Casimir bounds for spins 1/2 on a butterfly with four outer sites

All 8 sites have spin s = 1/2. H = Σ J Sᵢ·Sⱼ over 13 bonds:
J = 2 on 1–5, 1–6, 2–7, 2–8, 3–5, 3–7, 4–6, 4–8
J = 1 on 1–2, 1–3, 1–4, 2–3, 2–4
Bound E₀, the lowest of its 256 energies, by splitting H into solvable pieces.

Bounds are rounded outwards (lower ones down, upper ones up). Gaps, the slack and its shares come from the printed numbers.

If H is a sum of pieces, E₀ is at least the sum of their lowest eigenvalues. S(A) sums the spins on the sites A, so S(A)² = Σ s(s+1) + 2Σ Sᵢ·Sⱼ. Two such spins of sizes a and b, coupled to c (written a ⊗ b → c), have S(A)·S(B) = [c(c+1) − a(a+1) − b(b+1)]/2. Images are under the 4 symmetries generated by (3 4)(5 6)(7 8) and (1 2)(5 7)(6 8).

Minimizing each bond, E₀ ≥ −5×(1/2)×(1/2 + 1) − 8×2×(1/2)×(1/2 + 1) = −15.75. That would need S₁·S(2…6) = −5×0.75 = −3.75, below its minimum −1.75.

A star is a site with some of its neighbours. A linear program shares the couplings among stars:
  0.5 S₁·S(2…6) ≥ −0.5×(1/2)×(5/2 + 1) = −0.875; likewise S₂·S(1,3,4,7,8)
  0.5 S₃·S(1,2,5,7) ≥ −0.5×(1/2)×(2 + 1) = −0.75; likewise S₄·S(1,2,6,8)
  1.5 S₅·S(1,3) ≥ −1.5×(1/2)×(1 + 1) = −1.5; likewise S₆·S(1,4), S₇·S(2,3) and S₈·S(2,4)
Pairs in several pieces get their full J: 2×0.5 = 1 on 1–2, 1–3; 1.5 + 0.5 = 2 on 1–5, 3–5 (and pairs equivalent by symmetry). So E₀ ≥ −2×0.875 − 2×0.75 − 4×1.5 = −9.25. No weights do better: ⟨Sᵢ·Sⱼ⟩ = −0.25 on 1–2, 1–3, 1–4, 2–3, 2–4; −0.5 on 1–5, 1–6, 2–7, 2–8, 3–5, 3–7, 4–6, 4–8 obeys all such inequalities at this energy. But it makes S(1,3,5)² = 2.25 + 2×(−0.25 − 2×0.5) = −0.25, below its minimum 0.75.

Adding triangles:
  0.5 S₁·S(2,5,6) ≥ −0.5×(1/2)×(3/2 + 1) = −0.625; likewise S₂·S(1,7,8)
  0.5 S₁·S(5,6) ≥ −0.5×(1/2)×(1 + 1) = −0.5; likewise S₂·S(7,8)
  0.5 S(1,3,5)² ≥ 0.5×(1/2)×(3/2) = 0.375; likewise S(1,4,6)², S(2,3,7)² and S(2,4,8)²
  S₃·S(5,7) ≥ −(1/2)×(1 + 1) = −1; likewise S₄·S(6,8)
Pairs in several pieces get their full J: 2×0.5 = 1 on 1–2; 1 + 2×0.5 = 2 on 1–5; 2×1 = 2 on 3–5 (and pairs equivalent by symmetry). Subtract the squares' s(s+1) terms, 6×0.75 = 4.5. So E₀ ≥ −2×0.625 − 2×0.5 + 4×0.375 − 2×1 − 4.5 = −7.25. Bicliques such as S(1,2)·S(3,4) gain nothing.

S(A)², S(B)² and S(A)·S(B) commute, so mixed pieces are solvable too, bonded or not:
  −S(1,2)·S(3,4) + 0.5 S(1,2)² is least at 1 ⊗ 1 → 2: −1 + 0.5×2 = 0
  S(1,3,5)² ≥ (1/2)×(3/2) = 0.75; likewise S(1,4,6)², S(2,3,7)² and S(2,4,8)²
Pairs in several pieces get their full J: 2 − 1 = 1 on 1–3 (and pairs equivalent by symmetry). Subtract the squares' s(s+1) terms, 13×0.75 = 9.75. So E₀ ≥ 4×0.75 − 9.75 = −6.75.

Any state's mean energy bounds E₀ from above. A collinear state with 5, 6, 7, 8 down frustrates 1–2, 1–3, 1–4, 2–3, 2–4 and gives −8×0.5 + 5×0.25 = −2.75. In a coupled state Sᵢ acts as gᵢS(A) (projection theorem), with g = 1 at first. Joining A to B adds the energy K times the product S(A)·S(B), where K = Σ J gᵢgⱼ over the bonds between them:
  S₄ with S₆, 1/2 ⊗ 1/2 → 0: product (0 − 0.75 − 0.75)/2 = −0.75, K = 2, energy −1.5.
  S₂ with S₈, 1/2 ⊗ 1/2 → 0: product (0 − 0.75 − 0.75)/2 = −0.75, K = 2, energy −1.5.
  S₁ with S₅, 1/2 ⊗ 1/2 → 0: product (0 − 0.75 − 0.75)/2 = −0.75, K = 2, energy −1.5.
  S₃ with S₇, 1/2 ⊗ 1/2 → 0: product (0 − 0.75 − 0.75)/2 = −0.75, K = 2, energy −1.5.
So E₀ ≤ −4×1.5 = −6, with S = 0.

method | certified E₀ | relative gap to −6.4737
13 bonds | ≥ −15.7500 | 143%
+ 78 stars | ≥ −9.2500 | 43%
+ 6 triangles | ≥ −7.2500 | 12%
+ 5 bicliques | ≥ −7.2500 | 12%
5 pieces as above | ≥ −6.7500 | 4.3%
SDP, ⟨O†O⟩ ≥ 0 for O linear in the spins (10 moments, <0.1 s) | ≥ −9.3934 | 45%
SDP, O quadratic (73 moments, <0.1 s) | ≥ −6.4827 | 0.14%
collinear | ≤ −2.7500 | 58%
coupled | ≤ −6.0000 | 7.3%
diagonalization (blocks ≤ 28, <0.1 s) | −6.4738 to −6.4737 | 0

Uncertified ⟨Sᵢ·Sⱼ⟩, averaged over images, in the ground state (coupled state in brackets): 0.052 (0.000) on 1–2, 0.159 (0.000) on 1–3, −0.464 (−0.375) on 1–5, −0.431 (−0.375) on 3–5. The last split's slack, −6.4737 + 6.75 = 0.2763, divides among its pieces by how far their means in that state (from unrounded correlations) exceed their minima:
piece | mean | minimum | share with images
−S(1,2)·S(3,4) + 0.5 S(1,2)² | 0.166 | 0 | 60%
S(1,3,5)² | 0.7775 | 0.75 | 40%

Diagonalization finds S = 0 for the ground state. It puts other total spins, led by 1, above −5.6288, so at least 0.8449 higher.